Is there a gap in a four-state chain with the moves 02 ↔ 20 and 13 ↔ 31?

Each site of an infinite chain has the states |0⟩, |1⟩, |2⟩, |3⟩, and H = Σhᵢ, where hᵢ acts on 2 consecutive sites as P₁ + P₂ + P₃, with orthogonal projectors on
P₁: |02⟩ − 2|20⟩
P₂: |13⟩ − 2|31⟩
P₃: the span of |01⟩, |11⟩, |22⟩
Bound Δ, the infimum of the positive spectrum over all finite defects and domain walls between zero-energy states.

All bounds are rounded outwards (lower ones down, upper ones up). The percentage width comes from the printed bounds.

The moves conserve the counts N(1), N(2) and N(3). Up to period 3, the repeating patterns on which no term acts are 0, 3, 03, 12, 23, 003, 033 and 233.

Upper bounds. H maps a finite defect in such patterns only to other shapes and positions of it, and any positive level among these is at least Δ (z is the Bloch phase per step, tried at ±1). A search of hundreds of defects for low levels gave these examples:
- …000 2 000… only hops, in steps of 1. On it 5H = 5 − 2z − 2z⁻¹. At z = 1 this is 1/5.
- …333 021 000… and …333 201 000… form a closed class, which stays in place. On it 5H = [[1,−2], [−2,9]]. Here the lowest level is (5 − 2√5)/5 ≤ 0.1056.
- …333 0213 000…, …333 2013 000…, …333 0231 000… and …333 2031 000… form a closed class, which stays in place. On it 5H = [[2,−2,−2,0], [−2,10,0,−2], [−2,0,5,−2], [0,−2,−2,8]]. Here the lowest level is at most 0.08749, a root of 25x³ − 100x² + 100x − 8.
- …333 021 333… reaches more than 1000 shapes. Keeping 3, 10, 40, 200, 1000 of them, always adding the narrowest neighbour (widths up to 4, 7, 22, 102, 502), and minimizing ⟨H²⟩/⟨H⟩, which ignores zero modes, gives Δ ≤ 0.509, 0.0869, 0.079907, 0.079907, 0.079907.

On 3 sites, h₁+h₂ splits the strings on which it acts into connected classes:
001 (and 11 more with this spectrum): 1
002 020 200 (and 1 more with this spectrum): [[1,−2,0], [−2,5,−2], [0,−2,4]]/5, eigenvalues 0, 3/5, 7/5
011 (and 2 more with this spectrum): 2
013 031: [[6,−2], [−2,4]]/5, characteristic polynomial 5x² − 10x + 4, eigenvalues (5 − √5)/5, (5 + √5)/5
021 201: [[1,−2], [−2,9]]/5, characteristic polynomial 5x² − 10x + 1, eigenvalues (5 − 2√5)/5, (5 + 2√5)/5
022 202 220 (and 1 more with this spectrum): [[6,−2,0], [−2,5,−2], [0,−2,9]]/5, eigenvalues 3/5, 7/5, 2
023 203 (and 5 more with this spectrum): [[1,−2], [−2,4]]/5, eigenvalues 0, 1

Lower bounds. Let εₘ be the least nonzero level of m consecutive terms with open ends. Terms more than 1 apart commute, so their products are ≥ 0, and ‖h‖ ≤ 1. Squaring the block and adding its translates, as Knabe did, then gives Δ ≥ (mεₘ − 1)/(m − 1), which no length below makes positive. More flexibly, a semidefinite program makes Σᵢⱼhᵢhⱼ/(m − |i − j|) − γΣhᵢ/m + Y⊗1 − 1⊗Y ≥ 0 on the block, where Y acts on the excited states of m − 1 terms, within each class of strings that they connect. Over all translates Y cancels and only distant products are missing, so H² ≥ γH and Δ ≥ γ.
m | largest matrix | εₘ ≥ | in the class of | unknowns in Y | γ | seconds
2 | 3 | 0.1055 | 021 | 5 | fails (≈ −0.091) | 0.02
3 | 6 | 0.0874 | 0213 | 45 | 0.0698 | 0.2
4 | 10 | 0.0822 | 02133 | 288 | 0.07941 | 1
5 | 20 | 0.0806 | 021333 | 1634 | 0.079882 | 5

What mattered at m = 5. Each version of that inequality is limited by a worst block state (uncertified), whose products at distance 0, 1, … add up to about the best γ, in units of its energy. With Y = 0 it has 41, 51, 6, 2, <1% of its energy on successive terms, whereas Y forces equal shares.
version | % of its energy in the leading parts of h | products by distance | γ
Y = 0 | P₃: 51, P₁: 41, P₂: 8 | 1.000, −1.194, 0.062, 0.003, 0.0001 | none
no products beyond distance 1 | P₁: 48, P₃: 42, P₂: 10 | 1.000, −1.055 | none
full | P₃: 51, P₁: 40, P₂: 9 | 1.0000, −0.9709, 0.0484, 0.0023, 0.0001 | 0.079882

So 0.079882 ≤ Δ ≤ 0.079907, a width of 0.031% of the upper bound.